A one-dimensional cluster A₂B₂ with contact forces

The real line holds two bosons A of mass 1 and two bosons B of mass 2. H = Σpᵢ²/2mᵢ + Σgᵢⱼδ(xᵢ − xⱼ) over six pairs (ħ = 1), where g(AA) = −4, g(AB) = −2 and g(BB) = −1. Is A₂B₂ stable, and where is the bottom E of its spectrum?

Decimal bounds, including those on the margin of stability, are rounded outwards (lower ones down, upper ones up). Percentages come from the printed bounds.

A pair of reduced mass μ has the cusp exp(−κ|x|), with κ = −μg: κ(AA) = 4 × 1/2 = 2, κ(AB) = 2 × 2/3 = 4/3 and κ(BB) = 1 × 1 = 1. So A₂ is bound at −½ × 2 × 4 = −4, AB is bound at −½ × 4/3 × 2 = −4/3 and B₂ is bound at −½ × 1 × 1 = −1/2.

Hall–Post: the internal kinetic energy is the sum of the pairs' relative ones with weights (mᵢ + mⱼ)/6, and each weight divides that pair's energy. That gives E ≥ −4/(1/3) − 4 × (4/3)/(1/2) − (1/2)/(2/3) = −281/12 ≥ −23.4167.

Barta: E is at least the least Hψ/ψ of any positive ψ. The product ψ of the six cusps cancels every δ, and decays in each gap at the rate a = Σκ of the pairs spanning it. With vᵢ = −∂ᵢ ln ψ/mᵢ, the four orderings up to reflection have
ordering | a | v | Hψ/ψ = −Σ½mv² | probability
AABB | 14/3, 16/3, 11/3 | −14/3, −2/3, 5/6, 11/6 | −98/9 − 2/9 − 25/36 − 121/36 = −91/6 | 0.3437
ABAB | 14/3, 17/3, 11/3 | −14/3, −1/2, 2, 11/6 | −98/9 − 1/4 − 2 − 121/36 = −33/2 | 0.3234
ABBA | 14/3, 17/3, 14/3 | −14/3, −1/2, 1/2, 14/3 | −98/9 − 1/4 − 1/4 − 98/9 = −401/18 | 0.1271
BAAB | 11/3, 17/3, 11/3 | −11/6, −2, 2, 11/6 | −121/36 − 2 − 2 − 121/36 = −193/18 | 0.2058
The least value, in ABBA, proves E ≥ −401/18 ≥ −22.2778. The probabilities go as 1/Πa, halved for ABBA and BAAB with no separate mirror image, and averaging with their unrounded values gives E ≤ −15.5867.

The v need not be a gradient. Squaring ∂ᵢ + mᵢvᵢ proves E ≥ −max Σ½mv² whenever the separation speeds of two neighbours, before and after their exchange, add up to at least −2g: 8 for AA, 4 for AB and 2 for BB. The optimum rounds to this, with v reversed and negated in mirror images.
ordering | v | Σ½mv²
AABB | −4.76, −0.76, 0.88, 1.88 | 15.9264
ABAB | −4.34, −0.78, 1.58, 2.15 | 15.8969
ABBA | −3.93, −0.5, 0.5, 3.93 | 15.9449
BAAB | −2.44, −2, 2, 2.44 | 15.9072
In AABB, for instance, AA has 2 × 4 = 8, AB has 1.64 + 2.36 = 4 with ABAB and BB has 2 × 1 = 2. Hence E ≥ −15.9449.

For an upper bound, let the rate in a gap depend freely on the two groups that it separates: a = 4.5 for A–AB₂, 4.1 for B–A₂B, 5.4 for A₂–B₂ and 5.9 for AB–AB.
ordering | probability | v | Σ½mv² | contacts Σga
AABB | 0.3528 | −4.5, −0.9, 0.65, 2.05 | 15.16 | −18 − 10.8 − 4.1 = −32.9
ABAB | 0.3229 | −4.5, −0.7, 1.8, 2.05 | 16.44 | −9 − 11.8 − 8.2 = −29
ABBA | 0.1471 | −4.5, −0.7, 0.7, 4.5 | 21.23 | −9 − 5.9 − 9 = −23.9
BAAB | 0.1772 | −2.05, −1.8, 1.8, 2.05 | 11.65 | −8.2 − 23.6 − 8.2 = −40
The unrounded entries give E ≤ −15.7341, and sums of 3, 8 and 24 such functions, with identical particles told apart and then symmetrized, give −15.7589, −15.8025 and −15.8073 (0.95 s).

Against E ≤ −15.8073, relative gaps are 48% for Hall–Post, 41% for Barta and 0.70% for the unrounded v, whose bound is −15.9173 (9 ms). Uncertified, the optimum's multipliers (and the trial state) give probability 0.349 (0.348) to AABB, 0.327 (0.326) to ABAB and 0.145 (0.165) to BAAB, the trial state's three likeliest orderings, while ⟨δ⟩ is 2.66 (2.63) for AA, 2.38 (2.36) for AB and 2.20 (2.28) for BB.

The same bound on the fragments gives thresholds of at least −8.6688 for B + A₂B, −9/2 for A₂ + B₂, at least −4.2163 for A + AB₂ and −8/3 for AB + AB. So A₂B₂ is stable, by at least 7.1385, or about 45% of |E|.